A spin-6 Bose gas with collision energies 0, 1, 6, 8, 3, 4, 5: bounds for all particle numbers

N bosons of spin f = 6 share one spatial mode, so each has 13 states. With n_F the number of pairs of total spin F = 0, 2, 4, 6, 8, 10, 12,
H = n₂ + 6 n₄ + 8 n₆ + 3 n₈ + 4 n₁₀ + 5 n₁₂.
Bound the ground-state energy E_N for every N, and the energy per pair e = lim 2E_N/N².

Bounds are rounded outwards (lower ones down, upper ones up), and the certificate's constant and x_F terms down. Gaps and percentages come from the printed numbers, and pair fractions are rounded to sum to 1.

The energy per pair is linear in the fractions x_F of pairs with each F, and any condensate bounds it from above. In one Zeeman state the x_F are squared Clebsch–Gordan coefficients, and the energies are about 5 for |6⟩, 4.522 for |5⟩, 4.072 for |4⟩, 5.219 for |3⟩, 5.158 for |2⟩, 4.450 for |1⟩ and 4.243 for |0⟩. The lowest has x = (0, 0, 0, 0, 45/133, 110/437, 66/161). Among all superpositions of two Zeeman states, the following have the two lowest interior minima. The state √p |4⟩ + √(1 − p) |−4⟩ has at most 4.0716 p² + 4.0716 (1 − p)² + 7.0740 p(1 − p), which is at most 3.805 at p = 1/2. The state √p |6⟩ + √(1 − p) |−6⟩ has at most 5 p² + 5 (1 − p)² + 5.5523 p(1 − p), which is at most 3.889 at p = 1/2. Varying all 13 amplitudes gives e ≤ 3.789, with x ≈ (0.010, 0.189, 0.024, 0.084, 0.257, 0.166, 0.270).

For k = 1, …, 12, the rank-k multipole's square, N + 2 Σ R_k(F) n_F with the 6j symbol R_k(F) = 13{6 6 F; 6 6 k}, isn't negative. So G_k = Σ R_k(F) x_F ≥ −1/(N − 1), which tends to 0. Minimizing over the x_F under such conditions bounds e from below. Start from e ≥ 0 at x₀ = 1, and each time impose the violated one that gains most. Only the closest runners-up are named, and bounds come from the unrounded minima.
1. G₁ = (−42 x₀ − 39 x₂ − 32 x₄ − 21 x₆ − 6 x₈ + 13 x₁₀ + 36 x₁₂)/42 is −1 there. Imposing G₁ ≥ 0 gives e ≥ 2.692, at x₀ = 6/13 and x₁₂ = 7/13. In its place, G₃ (which was −1.0) would give 2.520, G₅ (which was −1.0) would give 1.745 and G₁₁ (which was −1.0) would give 1.000.
2. G₁₁ = (−208012 x₀ + 100947 x₄ + 42504 x₆ + 5566 x₈ + 208 x₁₀ + x₁₂)/208012 is −0.462 there. Imposing G₁₁ ≥ 0 gives e ≥ 3.079, at x₀ ≈ 0.000003, x₂ ≈ 0.479997 and x₁₂ ≈ 0.520000. In its place, G₅ (which was −0.41) would give 3.038, G₃ (which was −0.25) would give 3.009 and G₇ (which was −0.46) would give 2.974.
3. G₁₀ = (624036 x₀ − 222870 x₂ − 20976 x₄ + 254541 x₆ + 77694 x₈ + 4981 x₁₀ + 36 x₁₂)/624036 is −0.171 there. Imposing G₁₀ ≥ 0 gives e ≥ 3.183, at x₀ ≈ 0.0127, x₂ ≈ 0.2010, x₈ ≈ 0.4746 and x₁₂ ≈ 0.3117. In its place, G₈ (which was −0.23) would give 3.153.
4. G₆ = (14212 x₀ − 1938 x₂ − 3800 x₄ + 5253 x₆ − 4710 x₈ + 5797 x₁₀ + 484 x₁₂)/14212 is −0.161 there. Imposing G₆ ≥ 0 gives e ≥ 3.232, at x₀ ≈ 0.0102, x₂ ≈ 0.1646, x₈ ≈ 0.3696, x₁₀ ≈ 0.3189 and x₁₂ ≈ 0.1367. In its place, G₅ (which was −0.090) would give 3.221.
5. G₃ = (−308 x₀ − 184 x₂ + 19 x₄ + 140 x₆ + 58 x₈ − 132 x₁₀ + 121 x₁₂)/308 is −0.122 there. Imposing G₃ ≥ 0 gives e ≥ 3.616, at x₀ ≈ 0.008, x₂ ≈ 0.130, x₈ ≈ 0.294, x₁₀ ≈ 0.234 and x₁₂ ≈ 0.334. In its place, G₂ (which was −0.065) would give 3.284.
All 12 now hold. As Σ x_F = 1,
x₂ + 6 x₄ + 8 x₆ + 3 x₈ + 4 x₁₀ + 5 x₁₂ ≥ 3.6166 + 5.131 G₁₁ + 0.4364 G₁₀ + 4.232 G₆ + 3.154 G₃ + 0.845 x₄ + 0.159 x₆,
so for every N, 3.6166 N(N − 1) − 12.9534 N ≤ 2E_N ≤ 3.789 N(N − 1). This certificate is rounded.

Unrounded, the best condensate has, for k ≤ 8, G₁ ≈ 0, G₂ ≈ 0.14, G₃ ≈ 0, G₄ ≈ 0.19, G₅ ≈ 0, G₆ ≈ 0.00036, G₇ ≈ 0.12, G₈ ≈ 0.018. With its energy rounded up to 3.789, the excess of 0.1724 over 3.6166 comes from the certificate's terms (multiplier times value in the unrounded state), led by 5.131·0.0258 for G₁₁ (77%), 0.845·0.0244 for x₄ (12%), 0.159·0.0837 for x₆ (8%) and 0.4364·0.00929 for G₁₀ (2%).

Any q of the bosons have at least the q-particle ground energy, so that energy per pair also bounds e. It can be taken for the plain H, or after subtracting the best multiples of the G_k.
q | levels | e ≥, plain | e ≥, with G_k | gap | time
2 | 7 | 0.000 | 3.616 | 20% | 2 ms
3 | 25 | 2.429 | 3.617 | 20% | 0.2 s
4 | 86 | 2.429 | 3.617 | 20% | 0.6 s
6 | 676 | 3.064 | 3.628 | 19% | 3 s
Gaps are shares of 423/91 − 3.789, the gain over the mean pair energy. So 3.628 ≤ e ≤ 3.789, with the lower bound from the row q = 6, whose own certificate isn't printed. With the energy capped at that upper bound, the linear program proves that the optimal condensate has a spin per boson, √(42 G₁), of at most 3.38.

At finite N, the bounds on E_N are:
N | ≥ (same certificate) | ≥ (linear program at this N) | ≤ (diagonalization) | ≤ (condensate)
4 | −4.3 | 12.6 | 14.6 | 22.8
5 | 3.7 | 23.7 | 29.9 | 37.9
6 | 15.3 | 37.9 | 46.0 | 56.9
8 | 49.4 | 75.8 | 90.6 | 106.1
9 | 71.9 | 99.5 | 121.0 | 136.5